Casimir bounds for Mn₁₃ as a ring of 12 with one edge capped

Sites 1…5, 7, 8, 10, 11, 12 are Mn³⁺ (s = 2); sites 6, 9 are Mn⁴⁺ (s = 3/2); site 13 is Mn²⁺ (s = 5/2). H = Σ J Sᵢ·Sⱼ over 14 bonds (model values, cm⁻¹):
J = 60 on 5–6, 6–7, 8–9, 9–10
J = 10 on 1–12, 2–3
J = 6 on 1–2, 3–4, 4–5, 7–8, 10–11, 11–12
J = −4 on 1–13, 2–13
Bound E₀, the lowest of its 9.4×10⁸ energies, by splitting H into solvable pieces.

Bounds, including those in the coupled state's steps, are rounded outwards (lower ones down, upper ones up). Gaps, the slack and its shares come from the printed numbers.

If H is a sum of pieces, E₀ is at least the sum of their lowest eigenvalues. S(A) sums the spins on the sites A, so S(A)² = Σ s(s+1) + 2Σ Sᵢ·Sⱼ. Two such spins of sizes a and b, coupled to c (written a ⊗ b → c), have S(A)·S(B) = [c(c+1) − a(a+1) − b(b+1)]/2. Images are under (1 2)(3 12)(4 11)(5 10)(6 9)(7 8).

Minimizing each bond, E₀ ≥ −6×6×2×(2 + 1) − 2×10×2×(2 + 1) − 2×4×2×(5/2) − 4×60×(3/2)×(2 + 1) = −1456. That would need S₁·S(2,12) = −2×6 = −12, below its minimum −10.

A star is a site with some of its neighbours. A linear program shares the couplings among stars:
  3 S₁·S(2,12) ≥ −3×2×(4 + 1) = −30; likewise S₂·S(1,3)
  6 S₃·S(2,4) ≥ −6×2×(4 + 1) = −60; likewise S₁₂·S(1,11)
  3 S₅·S(4,6) ≥ −3×2×(7/2 + 1) = −27; likewise S₁₀·S(9,11)
  57 S₆·S(5,7) ≥ −57×(3/2)×(4 + 1) = −427.5; likewise S₉·S(8,10)
  3 S₇·S(6,8) ≥ −3×2×(7/2 + 1) = −27; likewise S₈·S(7,9)
  S₁·S₁₂ ≥ −2×(2 + 1) = −6; likewise S₂·S₃
  −4 S₁·S₁₃ ≥ −4×2×(5/2) = −20; likewise S₂·S₁₃
  3 S₄·S₅ ≥ −3×2×(2 + 1) = −18; likewise S₁₀·S₁₁
Pairs in several pieces get their full J: 2×3 = 6 on 1–2, 4–5, 7–8; 6 + 3 + 1 = 10 on 1–12; 57 + 3 = 60 on 5–6, 6–7 (and pairs equivalent by symmetry). So E₀ ≥ −2×30 − 2×60 − 2×27 − 2×427.5 − 2×27 − 2×6 − 2×20 − 2×18 = −1231. Triangles such as S(1,2,13)² gain nothing.

S(A)², S(B)² and S(A)·S(B) commute, so mixed pieces are solvable too, bonded or not:
  6 S₃·S(2,4) ≥ −6×2×(4 + 1) = −60; likewise S₁₂·S(1,11)
  6 S₅·S(4,6) ≥ −6×2×(7/2 + 1) = −54; likewise S₁₀·S(9,11)
  54 S₆·S(5,7) ≥ −54×(3/2)×(4 + 1) = −405; likewise S₉·S(8,10)
  3 S₇·S(6,8) ≥ −3×2×(7/2 + 1) = −27; likewise S₈·S(7,9)
  −4 S₁₃·S(1,2) + 3 S(1,2)² is least at 5/2 ⊗ 1 → 7/2: −4×2.5 + 3×2 = −4
  4 S₁·S₁₂ ≥ −4×2×(2 + 1) = −24; likewise S₂·S₃
  3 S₆·S₇ ≥ −3×(3/2)×(2 + 1) = −13.5; likewise S₈·S₉
Pairs in several pieces get their full J: 6 + 4 = 10 on 1–12; 54 + 6 = 60 on 5–6; 54 + 2×3 = 60 on 6–7; 2×3 = 6 on 7–8 (and pairs equivalent by symmetry). Subtract the squares' s(s+1) terms, 6×6 = 36. So E₀ ≥ −2×60 − 2×54 − 2×405 − 2×27 − 4 − 2×24 − 2×13.5 − 36 = −1207.

Any state's mean energy bounds E₀ from above. A collinear state with 2, 4, 6, 8, 10, 12 down frustrates 2–13 and gives −4×180 − 2×40 − 6×24 − 20 + 20 = −944. In a coupled state Sᵢ acts as gᵢS(A) (projection theorem), with g = 1 at first. Joining A to B adds the energy K times the product S(A)·S(B), where K = Σ J gᵢgⱼ over the bonds between them:
  Align S(2,4) to 4: g = 1/2.
  Align S(5,7) to 4: g = 1/2.
  Align S(8,10) to 4: g = 1/2.
  S(5,7) with S₆, 4 ⊗ 3/2 → 5/2: product (8.75 − 20 − 3.75)/2 = −7.5, K = 2×60×(1/2) = 60, energy −450; g scales by (20 − 7.5)/8.75 = 10/7 and −3/7.
  S(8,10) with S₉, 4 ⊗ 3/2 → 5/2: product (8.75 − 20 − 3.75)/2 = −7.5, K = 2×60×(1/2) = 60, energy −450; g scales by (20 − 7.5)/8.75 = 10/7 and −3/7.
  S(5,6,7) with S₁₁, 5/2 ⊗ 2 → 9/2: product (24.75 − 8.75 − 6)/2 = 5, K = 0, energy 0; g scales by (8.75 + 5)/24.75 = 5/9 and 4/9.
  S(5,6,7,11) with S(8,9,10), 9/2 ⊗ 5/2 → 2: product (6 − 24.75 − 8.75)/2 = −13.75, K = 6×(25/63)×(5/7) + 6×(4/9)×(5/7) = 530/147, energy < −49.57; g scales by (24.75 − 13.75)/6 = 11/6 and −5/6.
  S₁ with S(5…11), 2 ⊗ 2 → 4: product (20 − 6 − 6)/2 = 4, K = 0, energy 0; g scales by 1/2 and 1/2.
  S(1,5…11) with S₁₂, 4 ⊗ 2 → 2: product (6 − 20 − 6)/2 = −10, K = 10×(1/2) + 6×(11/27) = 67/9, energy −670/9; g scales by (20 − 10)/6 = 5/3 and −2/3.
  S(2,4) with S₃, 4 ⊗ 2 → 2: product (6 − 20 − 6)/2 = −10, K = 10×(1/2) + 6×(1/2) = 8, energy −80; g scales by (20 − 10)/6 = 5/3 and −2/3.
  S(1,5…12) with S(2,3,4), 2 ⊗ 2 → 1: product (2 − 6 − 6)/2 = −5, K = 6×(5/6)×(5/6) + 6×(1375/2268)×(5/6) > 7.197, energy < −35.98; g scales by 1/2 and 1/2.
  S(1…12) with S₁₃, 1 ⊗ 5/2 → 7/2: product (15.75 − 2 − 8.75)/2 = 2.5, K = −2×4×(5/12) = −10/3, energy −25/3.
So E₀ ≤ −2×450 − 49.57 − 670/9 − 80 − 35.98 − 25/3 < −1148.3, with S = 7/2.

method | certified E₀ | relative gap to −1165.0
14 bonds | ≥ −1456.0 | 25%
+ 19 stars | ≥ −1231.0 | 5.7%
+ 1 triangle | ≥ −1231.0 | 5.7%
13 pieces as above | ≥ −1207.0 | 3.6%
best mixed pieces found on pairs, ≤ 6 connected sites, stars or bicliques (0.4 s) | ≥ −1206.1 | 3.5%
SDP, ⟨O†O⟩ ≥ 0 for O linear in the spins (42 moments, <0.1 s) | ≥ −1484.6 | 27%
SDP, O quadratic (1611 moments, 3 s) | ≥ −1168.8 | 0.33%
collinear | ≤ −944.0 | 19%
coupled | ≤ −1148.3 | 1.4%
matrix-product state (80 multiplets kept, S = 5/2, 3 s) | ≤ −1165.0 | 0

Uncertified ⟨Sᵢ·Sⱼ⟩, averaged over images, in the matrix-product state (coupled state in brackets): −3.60 (−3.47) on 1–2, −5.11 (−5.00) on 1–12, 1.40 (1.04) on 1–13, −4.48 (−4.54) on 3–4, −4.52 (−3.45) on 4–5, −3.74 (−3.75) on 5–6, −3.75 (−3.75) on 6–7, −4.03 (−3.90) on 7–8. The last split's slack, −1165 + 1207 = 42, divides among its pieces by how far their means in that state (from unrounded correlations) exceed their minima:
piece | mean | minimum | share with images
6 S₅·S(4,6) | −49.56 | −54 | 21%
3 S₇·S(6,8) | −23.3 | −27 | 18%
−4 S₁₃·S(1,2) + 3 S(1,2)² | 3.2 | −4 | 17%
4 S₁·S₁₂ | −20.5 | −24 | 17%
6 S₃·S(2,4) | −57.6 | −60 | 11%
3 S₆·S₇ | −11.2 | −13.5 | 11%
54 S₆·S(5,7) | −404.0 | −405 | 5%